Lowest energy at 6 flux quanta per cell in a square lattice with plane group p4gm

A spinless charge in the infinite plane has H = (−i∇ − A)² + V, with

V = −0.6 C₁ − 0.2 C₂ − 0.3 C₃
C₁ = cos x cos y
C₂ = cos 2x + cos 2y
C₃ = sin 3x sin 2y − sin 2x sin 3y

Lengths are in units of a/2π and energies of (2πħ/a)²/2m, for a square of side a. Reciprocal vectors G = (h, j) have integer entries, and |G|² = h² + j². The field B = curl A is uniform, and B times the cell's area is 2π × 6. Bound the bottom E₀ of the spectrum.

Bounds are rounded outwards (lower ones down, upper ones up) unless marked ≈, and the factors exp(−X/2) and √(1 − exp(−X)) below are rounded up. Percentages come from the printed numbers.

The cell's area is 4π², so B ≈ 0.9549297, and without V the Landau levels are (2n + 1)B. Term by term V ≥ −(0.6×1 + 0.2×2 + 0.3×2) = −1.6, and subdividing the cell proves V ≥ v = −1.01. Hence E₀ ≥ B + v ≥ −0.056. By the diamagnetic inequality, E₀ is also at least its value with no field, which plane waves put above −0.067. To mix the two, let K = (−i∇ − A)² ≥ B and write H = 0.7K + (0.3K + V). The bracket is at least the bottom of −0.3∇² + V, which plane waves put above −0.249. So E₀ ≥ 0.7B − 0.249 ≥ 0.419, better than either.

Let P project on the lowest Landau level. It turns a wave exp(iG·r) into exp(−X/2) times a unitary, with X = |G|²/2B. These are the waves of V and V²:

wave | G² | sum of coefficients' sizes ≤ | X | exp(−X/2) ≤
C₁ | 2 | 1 | 1.047 | 0.593
C₂ | 4 | 2 | 2.094 | 0.351
C₃ | 13 | 2 | 6.81 | 0.034
C₄ = sin 2x sin y − sin x sin 2y | 5 | 2 | 2.618 | 0.271
C₅ = cos 2x cos 2y | 8 | 1 | 4.19 | 0.124
C₆ = cos 3x cos y + cos x cos 3y | 10 | 2 | 5.24 | 0.073
C₇ = cos 4x + cos 4y | 16 | 2 | 8.38 | 0.016
C₈ = sin 4x sin y − sin x sin 4y | 17 | 2 | 8.90 | 0.012
C₉ = sin 4x sin 3y − sin 3x sin 4y | 25 | 2 | 13.1 | 0.002
C₁₀ = cos 5x cos y + cos x cos 5y | 26 | 2 | 13.6 | 0.002
C₁₁ = sin 5x sin 2y − sin 2x sin 5y | 29 | 2 | 15.2 | 0.001
C₁₂ = cos 6x + cos 6y | 36 | 2 | 18.8 | 0.001
C₁₃ = cos 5x cos 5y | 50 | 1 | 26.2 | 0.001
C₁₄ = cos 6x cos 4y + cos 4x cos 6y | 52 | 2 | 27.2 | 0.001

So ‖PVP‖ ≤ 0.6×0.593 + 0.4×0.351 + 0.6×0.034 = 0.5166. Each wave leaks out of the level with amplitude √(1 − exp(−X)), so the squared coupling to higher levels is at most (0.6×0.806 + 0.4×0.937 + 0.6×1)² ≤ 2.127. It's also at most ‖PV²P‖, and
V² = 0.175 + 0.195 C₁ + 0.09 C₂ − 0.09 C₃ + 0.03 C₄ + 0.17 C₅ + 0.12 C₆ − 0.0025 C₇ + 0.09 C₈ + 0.03 C₉ + 0.045 C₁₀ + 0.06 C₁₁ − 0.0225 C₁₂ − 0.045 C₁₃ + 0.0225 C₁₄
makes that at most 0.175 + 0.195×0.593 + 0.18×0.351 + 0.18×0.034 + 0.06×0.271 + 0.17×0.124 + 0.24×0.073 + 0.005×0.016 + 0.18×0.012 + 0.06×0.002 + 0.09×0.002 + 0.12×0.001 + 0.045×0.001 + 0.045×0.001 + 0.045×0.001 ≤ 0.418. The two blocks of H are at least B − 0.5166 ≥ 0.4383 and 3B + v ≥ 1.8547. The 2×2 matrix with that diagonal and squared coupling 0.418 gives E₀ ≥ 0.187, which is no improvement. From above, the level's Gaussian state damps each wave by exp(−X). Centred at (0, 0)π, where C₁ ≈ 1.00, C₂ ≈ 2.00 and C₃ ≈ 0, it gives E₀ ≤ 0.696.

The unitaries for (1, 0) and (0, 1) commute up to exp(±2πi × 1/6), so they reduce to 6×6 clock and shift matrices, times phases exp(iθ₁) and exp(iθ₂). Now let P keep N levels. At each θ, Ritz's method gives an upper bound. Any E < (2N + 1)B + v is a lower one if no eigenvalue falls below it on subtracting [PV²P − (PVP)²]/[(2N + 1)B + v − E] (Schur). The best state's energy is stationary in θ, so a grid of half-spacing δ misses it by at most ½Σ|V(G)|(|h| + |j|)²δ² ≈ 9.50δ², an allowance that the lower bounds include.

N | (2N + 1)B + v | E₀ ≥ | E₀ ≤ | width/(B − E₀) | allowance for θ | time
1 | 1.85 | 0.528 | 0.679 | 44% | 0.00089 | 0.7 s
2 | 3.76 | 0.599 | 0.637 | 11% | 0.00089 | 0.9 s
4 | 7.58 | 0.6128 | 0.6172 | 1.3% | 9.9×10⁻⁵ | 2.0 s
8 | 15.22 | 0.61431 | 0.61528 | 0.29% | 9.9×10⁻⁵ | 4.9 s
14 | 26.68 | 0.61450 | 0.61463 | 0.038% | 9.9×10⁻⁵ | 12 s

So 0.61450 ≤ E₀ ≤ 0.61463, and the lattice lowers the energy by between 0.34029 and 0.34043. The table's percentages take B − E₀ as 0.34029. The lowest level's upper bound alone finds 81% of the proved 0.34029. At other fields:

flux quanta | B | E₀ | B − E₀
0 | 0 | [−0.067, −0.066] | [0.066, 0.067]
3 | 0.4775 | [0.265, 0.270] | [0.207, 0.213]
6 | 0.9549297 | [0.61450, 0.61463] | [0.34029, 0.34043]
12 | 1.9099 | [1.379, 1.380] | [0.529, 0.531]